Partition function of an Ising antiferromagnet on the complete bipartite graph K(3,5)

Spins σ = ±1 on sites a to h have H = −ΣJσσ′ over 15 bonds.
J = −1: af, ag, ah, bd, bg, bh, cd, ce, cf, cg
J = −2: ad, ae, be, bf, ch
Bound ln Z at kT = 2.

Bounds are rounded outwards (lower ones down, upper ones up), and the gaps between them come from the printed numbers.

As a trial state, keep only the tree ad, ae, be, bf, bg, ce, ch. Correlations multiply along it, with t₁ = tanh(1/2) = 0.4621 and t₂ = tanh(1) = 0.7616, so the other bonds' J⟨σσ⟩ are: af via eb, t₂³; ag via eb, t₁t₂²; ah via ec, t₁t₂²; bd via ea, t₂³; bh via ec, t₁t₂²; cd via ea, t₁t₂²; cf via eb, t₁t₂²; cg via eb, t₁²t₂. Gibbs–Bogoliubov adds (t₁²t₂ + 5t₁t₂² + 2t₂³)/T to 8 ln 2 + 5 ln cosh(1) + 2 ln cosh(1/2), so ln Z ≥ 9.147. Retuning the tree's correlations gives 10.800, with ce moving most, to −0.99.

If a random tree contains each bond with probability ρ, then H is the mean of tree models with couplings J/ρ, and convexity bounds ln Z from above. With the three trees
ad, ag, bd, be, bf, bh, ch
ad, ae, af, ah, bf, cf, cg
ae, be, bf, bg, cd, ce, ch
equally likely, ln Z ≤ 8 ln 2 + 6 ln cosh(3/2) + ln cosh(1) ≤ 11.112. Weighting all spanning trees by Π|J| makes ρ = |J| times the effective resistance: it runs from 43/119 on ce to 149/238 on ch. The unrounded values give 11.120.

Any n sites can hold Σρ ≤ n − 1, and within that limit the best ρ evens out |J|/ρ. The densest part is the whole graph, with Σ|J| = 20 for seven tree bonds. So ln Z ≤ 8 ln 2 + 7 ln cosh(10/7) ≤ 11.085, whatever the signs.

Splitting Z by the relative signs of some spins merges them into one, which feels the sum of their fields. Each line bounds one branch's ln Z with its own best ρ, after any constant ΣJσσ′/T among the merged spins.
a = b: field −3d − 4e − 3f − 2g − 2h; 7 ln 2 + ln cosh(2) + 4 ln cosh(13/8) + ln cosh(3/2) ≤ 10.9121
a = −b: field −d + f; 7 ln 2 + ln cosh(1) + 3 ln cosh(2/3) + 2 ln cosh(1/2) ≤ 6.1485
a = b = c: field −4d − 5e − 4f − 3g − 4h; 6 ln 2 + ln cosh(5/2) + 3 ln cosh(2) + ln cosh(3/2) ≤ 10.803
a = b = −c: field −2d − 3e − 2f − g; 6 ln 2 + ln cosh(3/2) + 2 ln cosh(1) + ln cosh(1/2) ≤ 6.002
a = −b = c: field −2d − e − g − 2h; 6 ln 2 + 2 ln cosh(1) + 2 ln cosh(1/2) ≤ 5.267
a = −b = −c: field e + 2f + g + 2h; 6 ln 2 + 2 ln cosh(1) + 2 ln cosh(1/2) ≤ 5.267
The table sums Z over the branches, giving each its own retuned tree for the lower bound. The spins are picked greedily for the upper bound, in an untimed search. Gaps are relative to ln Z − 8 ln 2, which by enumeration is 5.274.
spins merged | ln Z ≥ | ln Z ≤ | gap | time
ab | 10.813 | 10.921 | 2.0% | 0.05 s
abc | 10.818 | 10.819 | 0.019% | <0.01 s

Of 30 rings of 4 bonds, none is frustrated. Enumeration gives the levels −20 (×2), −14 (×2), −12 (×6), −10 (×2), … and ln Z = 10.819. Bethe's choice ρ = 1 gives 8.915, which the bounds already show to be too low. At other temperatures, without branching, ln Z is bounded as follows.
T | tree ≥ | exact | reweighted ≤
8 | 5.72 | 5.80 | 5.99
4 | 6.51 | 6.75 | 7.20
1 | 20.69 | 20.70 | 20.72
1/2 | 40.69 | 40.69 | 40.70